Sturmian bounds for He₂H₆⁹⁺ as a piece of the triangular lattice

Nuclei 1–8, of charges 1, 1, 2, 1, 1, 2, 1, 1, are fixed in the xy plane at (0,2), (1,1), (3,1), (3,3), (4,0), (4,2), (6,2) and (7,1), with x in units of 0.6 and y in units of 0.6√3. An electron in ℝ³, at distances r₁, …, r₈ from them, has H = −½Δ − 1/r₁ − 1/r₂ − 2/r₃ − 1/r₄ − 1/r₅ − 2/r₆ − 1/r₇ − 1/r₈ in atomic units. We enclose its ground energy E.

Bounds are rounded outwards (lower ones down, upper ones up), and the ratios Mv/v up for E's lower bound and down for its upper one. Gaps and percentages of −E come from the printed bounds.

The point group C₂h makes the sites within {1,8}, {2,7}, {3,6} and {4,5} equivalent. The table gives the distances Rᵢⱼ, the potential of the other charges Zⱼ, and ⟨H⟩ (rounded up) in each nucleus's own 1s orbital. Distances, overlaps and matrices are shown rounded, but used unrounded.
site | to 1 | to 2 | to 3 | to 4 | to 5 | to 6 | to 7 | to 8 | Σ Zⱼ/Rᵢⱼ | 1s energy
1 | 0 | 1.2 | 2.08 | 2.08 | 3.17 | 2.4 | 3.6 | 4.33 | 3.93 | −4.17
2 | 1.2 | 0 | 1.2 | 2.4 | 2.08 | 2.08 | 3.17 | 3.6 | 4.95 | −4.86
3 | 2.08 | 1.2 | 0 | 2.08 | 1.2 | 1.2 | 2.08 | 2.4 | 5.19 | −7.09
4 | 2.08 | 2.4 | 2.08 | 0 | 3.17 | 1.2 | 2.08 | 3.17 | 4.64 | −4.69
Site 3 gives E ≤ −7.09, and merging all 10 units of charge gives E ≥ −50.

In the inner product of −½Δ + k²/2, k/rᵢ = Σₙ Pᵢₙ/n, where Pᵢₙ projects on the n² Sturmians of shell n about site i (hydrogen orbitals, all with exponent k). So H ≥ −k²/2 exactly when K = Σ ZᵢPᵢₙ/n is at most k (Birman–Schwinger). Past shell N, replacing 1/n by 1/(N+1) raises K and gives a lower bound on E, while replacing it by 0 gives an upper bound. As Σₙ Pᵢₙ = 1, either leaves a finite matrix.

For N = 1, K ≤ 5 + ½Σ ZᵢPᵢ₁, and that sum's nonzero eigenvalues are those of Mᵢⱼ = S(Rᵢⱼ)Zⱼ, with the overlap S(R) = (1+kR)e^(−kR). For a positive v, the top one lies between the least and greatest (Mv)ᵢ/vᵢ (Collatz–Wielandt). At k = 6.1, S(1.2) = 0.0055 and the rest are under 0.0005. With v = 1 the greatest ratio is 2.023. So K ≤ 5 + 2.023/2 ≤ 6.1, and E ≥ −18.605.
For the upper bound, K ≥ Σ ZᵢPᵢ₁. At k = 2.5, S(1.2) = 0.199, S(2.08) = 0.034, S(2.4) = 0.017, S(3.17) = 0.0032, S(3.6) = 0.0012 and the rest are under 0.0005. Here are M, with its columns summed over equivalent sites, and a v:
M | 1,8 | 2,7 | 3,6 | 4,5 | v | Mv/v
1 | 1.000 | 0.200 | 0.103 | 0.038 | 0 | –
2 | 0.200 | 1.003 | 0.467 | 0.052 | 1 | 2.922
3 | 0.052 | 0.233 | 2.398 | 0.233 | 4 | 2.515
4 | 0.038 | 0.052 | 0.467 | 1.003 | 1 | 2.922
So K reaches 2.515 ≥ 2.5, and E ≤ −3.125.

More shells, with k tuned, give these bounds in interval arithmetic. Only functions invariant under C₂h are needed, as the ground state is positive.
N | functions | tail 10/(N+1) | lower | upper | gap/(−E) | time
1 | 4 | 5 | −18.1 | −3.2 | 198% | 20 ms
2 | 16 | 10/3 | −11.1 | −4.3 | 90% | 20 ms
3 | 40 | 5/2 | −8.77 | −5.57 | 42% | 20 ms
4 | 80 | 2 | −8.02 | −6.45 | 21% | 20 ms
6 | 224 | 10/7 | −7.66 | −7.32 | 4.5% | 60 ms
8 | 480 | 10/9 | −7.60 | −7.47 | 1.7% | 0.2 s
12 | 1456 | 10/13 | −7.564 | −7.526 | 0.50% | 2.1 s
13 | 1820 | 5/7 | −7.561 | −7.531 | 0.40% | 3.2 s
From N = 8 to 13 the gap falls like N^−3.0. The upper bound passes site 3's −7.09 by N = 6. An uncertified Ritz calculation in 398 Gaussians gives −7.550.

A cut only misprices the weight beyond it. Here, uncertified, are the N = 13 trial state's weights ⟨Pᵢₙ⟩ in percent, the Gaussians' ⟨1/rᵢ⟩ = −∂E/∂Zᵢ, and the same derivative of the N = 2 lower bound.
site | n=1 | 2 | 3 | 4 | 5 | 6 | 7 | n>7 | ⟨1/rᵢ⟩ | at N=2
1 | 0.1 | 0.6 | 3.8 | 14.1 | 28.5 | 28.0 | 11.9 | 13.0 | 0.458 | 1.49
2 | 1.2 | 7.1 | 21.5 | 30.7 | 20.6 | 8.7 | 3.5 | 6.7 | 0.653 | 1.50
3 | 38.5 | 27.1 | 18.9 | 10.3 | 2.4 | 1.0 | 0.5 | 1.3 | 1.55 | 3.02
4 | 1.0 | 6.7 | 21.5 | 31.4 | 21.0 | 8.5 | 3.3 | 6.6 | 0.648 | 1.50
So ⟨−½Δ⟩ ≈ −7.550 + 2×0.458 + 2×0.653 + 4×1.55 + 2×0.648 ≈ 2.2. Cutting only some sites from 8 shells to 2 drops the lower bound from −7.595 to −8.455 for {1,8} (11% of −E), −8.132 for {4,5} (7.1%), −8.130 for {2,7} (7.1%) and −7.852 for {3,6} (3.4%).

Changing the charge of {4,5}, at N = 8:
charge | E
0.25 | [−6.63, −6.52]
0.5 | [−6.95, −6.83]
0.75 | [−7.27, −7.15]
1 | [−7.60, −7.47]
1.25 | [−7.93, −7.79]
1.5 | [−8.26, −8.11]
E is concave in it, with slope −2⟨1/r₄⟩. So the chords from 1 to 0.25 and 1.5 prove 0.56 ≤ ⟨1/r₄⟩ ≤ 0.790.